Four electrons on a sphere around a monopole

Four electrons move on a continuous sphere of radius R = 0.5 bohr, pierced evenly by three flux quanta (all Landau levels, no Zeeman term). In units of R and ħ²/mR², and with kinetic momenta π, H = Σ½πᵢ² + ΣV over six pairs, with V = 0.5/r along the chord r. E is the lowest level with S = 0, L = 0.

Bounds are rounded outwards (lower ones down, upper ones up). Gaps come from the printed numbers.

Shells l = 3/2, 5/2, 7/2, 9/2, … have energies 0.75, 3.25, 6.75, 11.25, … This symmetry first occurs in the configuration (3/2)⁴, and has 1, 1, 4, 1, 1, 3, 2, … multiplets at kinetic energies 3, 5.5, 8, 9, 10.5, 11.5, 13, … So r ≤ 2 gives E ≥ 3 + 6 × 0.25 = 4.5.

In Legendre polynomials 1/r = ΣPₖ and r = 4/3 − (4/5)P₁ − (4/21)P₂ − (4/45)P₃ − … By exchange symmetry and angular momentum J, that state and the first of some other symmetries have these numbers of pairs.
pair | J | ⟨1/r⟩ = ⟨P₀⟩ + ⟨P₁⟩ + … | ⟨r⟩ | S = 0, L = 0 | S = 2, L = 0 | S = 1, L = 1 | S = 1, L = 2
(3/2)², antisymmetric | 0 | 1 − 3/5 + 1/5 − 1/35 = 4/7 | 16/9 | 5/2 | 1 | 1/2 | 1
(3/2)², antisymmetric | 2 | 1 − 3/25 − 3/25 − 1/175 = 132/175 | 2288/1575 | 1/2 | 5 | 7/2 | 3
(3/2)², symmetric | 1 | 1 − 11/25 + 1/25 + 3/175 = 108/175 | 176/105 | 9/10 | 0 | 13/10 | 3/5
(3/2)², symmetric | 3 | 1 + 9/25 + 1/25 + 1/1225 = 1716/1225 | 2288/2205 | 21/10 | 0 | 7/10 | 7/5
For S = 0, L = 0, first order is 3 + 0.5 × (1.4286 + 0.3771 + 0.5554 + 2.9417), so E ≤ 5.652. Bazley's V ≥ Π(ΠV⁻¹Π)⁻¹Π, with Π projecting on this configuration, puts 1/⟨r⟩ for ⟨1/r⟩, giving 3 + 0.5 × (1.4063 + 0.3442 + 0.5369 + 2.0238) ≈ 5.156. The untouched levels start at 5.5, so E ≥ 5.155.

Projecting V + c on all products under a kinetic cut leaves the others above cut − 6c. For example 1/(V + 2.9) ≈ 0.298 − 0.0338P₁ − 0.0265P₂ − 0.0216P₃ − … Against Rayleigh–Ritz there, relative to the Coulomb shift 2.56:
cut | multiplets | c | lower | upper | gap | time
8 | 2 | 0.4 | 5.357 | 5.612 | 10% | 30 ms
13 | 11 | 1.2 | 5.458 | 5.571 | 4.4% | 0.12 s
17.5 | 25 | 1.9 | 5.481 | 5.565 | 3.3% | 0.32 s
23.5 | 52 | 2.9 | 5.496 | 5.562 | 2.6% | 2.0 s
At the last cut c = 0 would give 5.446. Altogether 5.496 ≤ E ≤ 5.562. In the trial state's main configurations, the projected (and trial) state has weight 0.986 (0.980) in (3/2)⁴, 0.009 (0.013) in (3/2)³(5/2), 0.003 (0.004) in (3/2)²(5/2)², 0.001 (0.001) in (3/2)²(5/2)(7/2) and 0.001 (0.001) in (3/2)³(7/2), and its pairs average P₁ ≈ −0.208 (−0.208), P₂ ≈ 0.063 (0.057) and P₃ ≈ −0.017 (−0.019).

The same method encloses those other symmetries' lowest levels.
symmetry | first in | first order | lowest level | against E
S = 2, L = 0 | (3/2)⁴ | 3 + 0.5 × (0.5714 + 3.7714) ≈ 5.171 | [5.1604, 5.1629] | 0.3331 to 0.4016 below
S = 1, L = 1 | (3/2)⁴ | 3 + 0.5 × (0.2857 + 2.6400 + 0.8023 + 0.9806) ≈ 5.354 | [5.281, 5.311] | 0.185 to 0.281 below
S = 1, L = 2 | (3/2)⁴ | 3 + 0.5 × (0.5714 + 2.2629 + 0.3703 + 1.9611) ≈ 5.583 | [5.452, 5.509] | order undecided